Ising model on the rectangular lattice, with J₁, J₂, J₃, J₄, J₅ and J₇′

The infinite rectangular lattice consists of the integer points (x, y), with metric R² = x² + 2y². Each site has a spin σ = ±1, and H = Σ J σᵢσⱼ, counting each pair once, with couplings labelled by symmetry class.

class | R² | example | pairs per site
1 | 1 | (0,0) to (1,0) | 1
2 | 2 | (0,0) to (0,1) | 1
3 | 3 | (0,0) to (1,1) | 2
4 | 4 | (0,0) to (2,0) | 1
5 | 6 | (0,0) to (2,1) | 2
7′ | 9 | (0,0) to (3,0) | 1

Bound the ground-state energy per site, E₀, for (J₁, J₂, J₃, J₄, J₅, J₇′) = (6, 4, 2, 1, −1, −1), (3, −2, 2, 2, 1, −2), (−4, −3, 1, 1, 1, 2), (8, 4, −1, 2, −1, −1), (−4, −2, 1, 3, 2, 1), (4, 1, 1, 1, 1, −1), (−4, 1, −1, 1, 1, 1) and (−3, 1, −1, 1, 1, −1).

With spatial averages C = ⟨σᵢσⱼ⟩, the energy per site is E = J₁C₁ + J₂C₂ + 2J₃C₃ + J₄C₄ + 2J₅C₅ + J₇′C₇′. An inequality that holds in every state of a small cluster can be averaged over all the cluster's symmetry images. That makes it a linear constraint on these moments in any configuration, periodic or not. Below, a, b, c, … are the values on a cluster's sites, in order, and brackets give the classes of their pairs. Each step adds a constraint that the last optimum violates, and minimizes E again. The steps were picked from a wider search, with the final certificate known.

For (6, 4, 2, 1, −1, −1), E = 6C₁ + 4C₂ + 4C₃ + C₄ − 2C₅ − C₇′. Term by term, E ≥ −18 at the moments (C₁, C₂, C₃, C₄, C₅, C₇′) = (−1, −1, −1, −1, 1, 1).
On the right triangle a (0,0), b (1,0), c (0,1) [ab in class 1; ac in 2; bc in 3], ⟨(a+b+c)²⟩ = 3 + 2C₁ + 2C₂ + 2C₃ ≥ 1, as the sum is odd, so L₁ = 1 + C₁ + C₂ + C₃ ≥ 0. It was −2 at the last optimum; now linear programming gives E ≥ −10 at (−1, −1, 1, −1, 1, 1).
On the straight row a (0,0), b (1,0), c (2,0) [ab, bc in 1; ac in 4], (a+b+c)² ≥ 1 gives L₂ = 1 + 2C₁ + C₄ ≥ 0. It was −2; now E ≥ −8 at (−1, −1, 1, 1, 1, 1).
On (0,0), (1,0), (2,1) [ab in 1; bc in 3; ac in 5], (a+b−c)² ≥ 1 gives L₃ = 1 + C₁ − C₃ − C₅ ≥ 0. It was −2, but (−1, 1, −1, 1, 1, 1) still reaches −8.
On (0,0), (3,0), (1,1) [ac in 3; bc in 5; ab in 7′], (a−b+c)² ≥ 1 gives L₄ = 1 + C₃ − C₅ − C₇′ ≥ 0. It was −2; now E ≥ −7 at (0, −1, 0, −1, 1, 0).
The certificate is E + 7 = (7/2)L₁ + L₂ + (1/2)L₃ + L₄ + (1/2)(1 + C₂) + (1/2)(1 − C₅), in which no term is negative. From above, a search of periodic cells suggests σ = −1 only where x + 2y ≡ 0, 1 mod 4 (4-site cell). Per cell 2 of 4, 4 of 4, 4 of 8, 4 of 4, 0 of 8 and 2 of 4 pairs are antiparallel, which matches the optimum, so E₀ = −7.
Relative to the ordering energy (a uniformly random configuration’s energy minus this one’s), 7, the gap went 157%, 43%, 14%, 14%, 0, and dropping one constraint reopens it to 100% (L₁), 14% (L₂), 14% (L₃) or 14% (L₄). For general couplings the multipliers are (J₁ + 2J₃ − 2J₄ + J₇′)/2 on L₁, J₄ on L₂, (J₁ − 2J₃ − 2J₄ − J₇′)/2 on L₃, −J₇′ on L₄, (2J₂ + 2J₄ − J₁ − 2J₃ − J₇′)/2 on (1 + C₂) and (2J₃ + 2J₄ + 3J₇′ − J₁ − 4J₅)/2 on (1 − C₅). Varying J₃ alone, the proof holds for 3/2 ≤ J₃ ≤ 5/2. Below 3/2 the structure is beaten by σ = −1 only where 2x + 3y ≡ 0, 1, 2 mod 6 (6-site cell), with moments (−1/3, −1, 1/3, −1/3, 1/3, 1). Above 5/2 it is beaten by σ = −1 only where x ≡ 0 mod 2 (2-site cell), with moments (−1, 1, −1, 1, 1, −1).

For (3, −2, 2, 2, 1, −2), E = 3C₁ − 2C₂ + 4C₃ + 2C₄ + 2C₅ − 2C₇′. With L₁ to L₄, E ≥ −12 at (0, 1, −1, −1, −1, 1).
On (0,0), (2,0), (1,1) [ac, bc in 3; ab in 4], (a+b+c)² ≥ 1 gives L₅ = 1 + 2C₃ + C₄ ≥ 0. It was −2; now E ≥ −11 at (−1, 1, −1, 1, −1, 1).
On the sites of L₃, (a+b+c)² ≥ 1 gives L₆ = 1 + C₁ + C₃ + C₅ ≥ 0. It was −2; now E ≥ −8 at (0, 1, 0, −1, −1, 1).
On the sites of L₄, (b+c−a)² ≥ 1 gives L₇ = 1 − C₃ + C₅ − C₇′ ≥ 0. It was −1; now E ≥ −23/3 at (−1/3, 1, −1/3, −1/3, −1/3, 1).
The certificate is E + 23/3 = (2/3)L₂ + (4/3)L₅ + (5/3)L₆ + (1/3)L₇ + 2(1 − C₂) + (5/3)(1 − C₇′). Take σ = +1 only where x ≡ 0 mod 3 (3-site cell). Per cell 2 of 3, 0 of 3, 4 of 6, 2 of 3, 4 of 6 and 0 of 3 pairs are antiparallel, which matches the optimum, so E₀ = −23/3.
Relative to the ordering energy, 23/3, the gap went 57%, 43%, 4.3%, 0, and dropping one constraint reopens it to 17% (L₂), 17% (L₅), 43% (L₆) or 4.3% (L₇). The simpler choice of σ = −1 only where x ≡ 0 mod 2 (2-site cell) has moments (−1, 1, −1, 1, 1, −1), so the certificate's nonzero terms are L₇ = 4 and 1 − C₇′ = 2, and it lies (1/3)·4 + (5/3)·2 = 14/3 above the lower bound.

For (−4, −3, 1, 1, 1, 2), E = −4C₁ − 3C₂ + 2C₃ + C₄ + 2C₅ + 2C₇′. With L₁ to L₇, E ≥ −12 at (1, 1, −1, 1, −1, −1).
On the sites of L₁, (b+c−a)² ≥ 1 gives L₈ = 1 − C₁ − C₂ + C₃ ≥ 0. It was −2; now E ≥ −10 at (1, 1, 1, −1, −1, −1).
On the sites of L₂, (a−b+c)² ≥ 1 gives L₉ = 1 − 2C₁ + C₄ ≥ 0. It was −2; now E ≥ −8 at (1, 1, 1, 1, −1, −1).
On the sites of L₃, (a−b+c)² ≥ 1 gives L₁₀ = 1 − C₁ − C₃ + C₅ ≥ 0. It was −2, but (0, 1, 0, −1, −1, −1) still reaches −8.
On the sites of L₄, (a+b+c)² ≥ 1 gives L₁₁ = 1 + C₃ + C₅ + C₇′ ≥ 0. It was −1; now E ≥ −20/3 at (1/3, 1, 1/3, −1/3, −1/3, −1).
The certificate is E + 20/3 = (4/3)L₈ + L₉ + (2/3)L₁₀ + (4/3)L₁₁ + (5/3)(1 − C₂) + (2/3)(1 + C₇′). Take σ = −1 only where x ≡ 0, 1, 2 mod 6 (6-site cell). Per cell 2 of 6, 0 of 6, 4 of 12, 4 of 6, 8 of 12 and 6 of 6 pairs are antiparallel, which matches the optimum, so E₀ = −20/3.
Relative to the ordering energy, 20/3, the gap went 80%, 50%, 20%, 20%, 0, and dropping one constraint reopens it to 20% (L₈), 10% (L₉), 20% (L₁₀) or 20% (L₁₁). As C₄ = −1/3 − (4/3)L₈ + L₉ − (2/3)L₁₀ + (2/3)L₁₁ + (4/3)(1 − C₂) − (2/3)(1 + C₇′), any configuration within ε of E₀ has −1/3 − ε ≤ C₄ ≤ −1/3 + ε.

For (8, 4, −1, 2, −1, −1), E = 8C₁ + 4C₂ − 2C₃ + 2C₄ − 2C₅ − C₇′. With L₁ to L₁₁, E ≥ −29/3 at (−1/3, −1, 1/3, −1/3, 1/3, 1).
The certificate is E + 29/3 = (4/3)L₁ + 2L₂ + (8/3)L₃ + (2/3)L₇ + (8/3)(1 + C₂) + (1/3)(1 − C₇′). Take σ = −1 only where 2x + 3y ≡ 0, 1, 2 mod 6 (6-site cell). Per cell 4 of 6, 6 of 6, 4 of 12, 4 of 6, 4 of 12 and 0 of 6 pairs are antiparallel, which matches the optimum, so E₀ = −29/3.
Relative to the ordering energy, 29/3, dropping one constraint reopens the gap to 14% (L₁), 34% (L₂), 55% (L₃) or 14% (L₇). For general couplings the multipliers are (2J₁ + 2J₃ − 4J₄ + 2J₅)/3 on L₁, J₄ on L₂, (J₁ − 2J₃ − 2J₄ − 2J₅)/3 on L₃, (J₁ − 2J₃ − 2J₄ + 4J₅)/3 on L₇, (3J₂ + 4J₄ − 2J₁ − 2J₃ − 2J₅)/3 on (1 + C₂) and (2J₃ + 2J₄ − J₁ − 4J₅ − 3J₇′)/3 on (1 − C₇′). Varying J₅ alone, the proof holds for −3/2 ≤ J₅ ≤ −3/4. Above −3/4 the structure is beaten by σ = −1 only where x + y ≡ 0 mod 2 (2-site cell), with moments (−1, −1, 1, 1, −1, −1).

For (−4, −2, 1, 3, 2, 1), E = −4C₁ − 2C₂ + 2C₃ + 3C₄ + 4C₅ + C₇′. With L₁ to L₁₁, E ≥ −9 at (0, 1, 0, −1, −1, 0).
The certificate is E + 9 = (1/2)L₅ + 2L₉ + L₁₁ + 2(1 − C₂) + (1/2)(1 + C₄) + 3(1 + C₅). Take σ = −1 only where x ≡ 0, 1 mod 4 (4-site cell). Per cell 2 of 4, 0 of 4, 4 of 8, 4 of 4, 8 of 8 and 2 of 4 pairs are antiparallel, which matches the optimum, so E₀ = −9.
Relative to the ordering energy, 9, dropping one constraint reopens the gap to 11% (L₁₁). Dropping just L₅ or L₉ costs nothing. As C₃ = (1/2)L₅ − (1/2)(1 + C₄), any configuration within ε of E₀ has −ε ≤ C₃ ≤ ε.

For (4, 1, 1, 1, 1, −1), E = 4C₁ + C₂ + 2C₃ + C₄ + 2C₅ − C₇′. With L₁ to L₁₁, E ≥ −13/3 at (−1/3, −1/3, −1/3, −1/3, −1/3, 1).
On a (0,0), b (1,0), c (2,0), d (0,1), e (2,1) [ab, bc in 1; ad, ce in 2; bd, be in 3; ac, de in 4; ae, cd in 5], ⟨(a+b+c+d+e)²⟩ = 5 + 4C₁ + 4C₂ + 4C₃ + 4C₄ + 4C₅ ≥ 1, so L₁₂ = 1 + C₁ + C₂ + C₃ + C₄ + C₅ ≥ 0. It was −2/3; now E ≥ −21/5 at (−3/5, −1/5, −1/5, 1/5, −1/5, 1).
On (0,0), (1,0), (3,0) [ab in 1; bc in 4; ac in 7′], (a+b−c)² ≥ 1 gives L₁₃ = 1 + C₁ − C₄ − C₇′ ≥ 0. It was −4/5; now E ≥ −11/3 at (−1/3, 1/3, −1/3, −1/3, −1/3, 1).
The certificate is E + 11/3 = (2/3)L₂ + L₆ + L₁₂ + (2/3)L₁₃ + (1/3)(1 − C₇′). Take σ = −1 only where 2x + 3y ≡ 0, 1, 4 mod 6 (6-site cell). Per cell 4 of 6, 2 of 6, 8 of 12, 4 of 6, 8 of 12 and 0 of 6 pairs are antiparallel, which matches the optimum, so E₀ = −11/3.
Relative to the ordering energy, 11/3, the gap went 18%, 15%, 0, and dropping one constraint reopens it to 36% (L₂), 23% (L₆), 18% (L₁₂) or 15% (L₁₃). The simpler choice of σ = −1 only where x + y ≡ 0 mod 2 (2-site cell) has moments (−1, −1, 1, 1, −1, −1), so the certificate's nonzero term is 1 − C₇′ = 2, and it lies (1/3)·2 = 2/3 above the lower bound.

For (−4, 1, −1, 1, 1, 1), E = −4C₁ + C₂ − 2C₃ + C₄ + 2C₅ + C₇′. With L₁ to L₁₃, E ≥ −5 at (1, −1, 1, 1, 1, −1).
On the sites of L₁₃, (a−b+c)² ≥ 1 gives L₁₄ = 1 − C₁ − C₄ + C₇′ ≥ 0. It was −2, but (1/3, −1, 1, −1/3, 1/3, −1) still reaches −5.
On the sites of L₁, (a−b+c)² ≥ 1 gives L₁₅ = 1 − C₁ + C₂ − C₃ ≥ 0. It was −4/3; now E ≥ −31/7 at (1/7, −3/7, 3/7, −5/7, −3/7, −1).
On (0,0), (2,0), (0,1) [ac in 2; ab in 4; bc in 5], (a+b+c)² ≥ 1 gives L₁₆ = 1 + C₂ + C₄ + C₅ ≥ 0. It was −4/7; now E ≥ −13/3 at (1/3, −1/3, 1/3, −1/3, −1/3, −1).
On a (0,0), b (1,0), c (2,0), d (0,1), e (1,1) [ab, bc, de in 1; ad, be in 2; ae, bd, ce in 3; ac in 4; cd in 5], ⟨(a−b+c+d−e)²⟩ = 5 − 6C₁ + 4C₂ − 6C₃ + 2C₄ + 2C₅ ≥ 1, so L₁₇ = 2 − 3C₁ + 2C₂ − 3C₃ + C₄ + C₅ ≥ 0. It was −4/3; now E ≥ −11/3 at (1/3, 1/3, 1/3, −1/3, −1/3, −1).
The certificate is E + 11/3 = (2/3)L₉ + L₁₀ + (1/2)L₁₁ + (1/6)L₁₄ + (1/2)L₁₇ + (1/3)(1 + C₇′). Take σ = −1 only where x − y ≡ 0, 1, 2 mod 6 (6-site cell). Per cell 2 of 6, 2 of 6, 4 of 12, 4 of 6, 8 of 12 and 6 of 6 pairs are antiparallel, which matches the optimum, so E₀ = −11/3.
Relative to the ordering energy, 11/3, the gap went 36%, 36%, 21%, 18%, 0, and dropping one constraint reopens it to 16% (L₉), 23% (L₁₀), 9.1% (L₁₁), 9.1% (L₁₄) or 18% (L₁₇). For general couplings the multipliers are (J₃ + J₄ − J₁ − J₂ − J₅)/3 on L₉, J₅ − J₂ − J₃ on L₁₀, (J₂ + 2J₃ + 2J₅)/2 on L₁₁, (J₂ + 2J₃ − 2J₁ − 4J₄ − 2J₅)/6 on L₁₄, J₂/2 on L₁₇ and (J₁ − 2J₂ − 4J₃ + 2J₄ − 2J₅ + 3J₇′)/3 on (1 + C₇′). Varying J₄ alone, the proof holds for 1/2 ≤ J₄ ≤ 5/4. Below 1/2 the structure is beaten by σ = −1 only where y ≡ 0 mod 2 (2-site cell), with moments (1, −1, −1, 1, −1, 1).

For (−3, 1, −1, 1, 1, −1), E = −3C₁ + C₂ − 2C₃ + C₄ + 2C₅ − C₇′. With L₁ to L₁₇, E ≥ −4 at (1, −1, −1, 1, −1, 1).
The certificate is E + 4 = (1/2)L₇ + (1/2)L₉ + (1/2)L₁₇ + (1/2)(1 − C₁) + (1 + C₅) + (1/2)(1 − C₇′). Take σ = −1 only where y ≡ 0 mod 2 (2-site cell). Per cell 0 of 2, 2 of 2, 4 of 4, 0 of 2, 4 of 4 and 0 of 2 pairs are antiparallel, which matches the optimum, so E₀ = −4.
As C₄ = 1 + L₉ − 2(1 − C₁), and C₄ ≤ 1 always, any configuration within ε of E₀ has 1 − 4ε ≤ C₄ ≤ 1.

The searches whose results were kept took 0.6 s.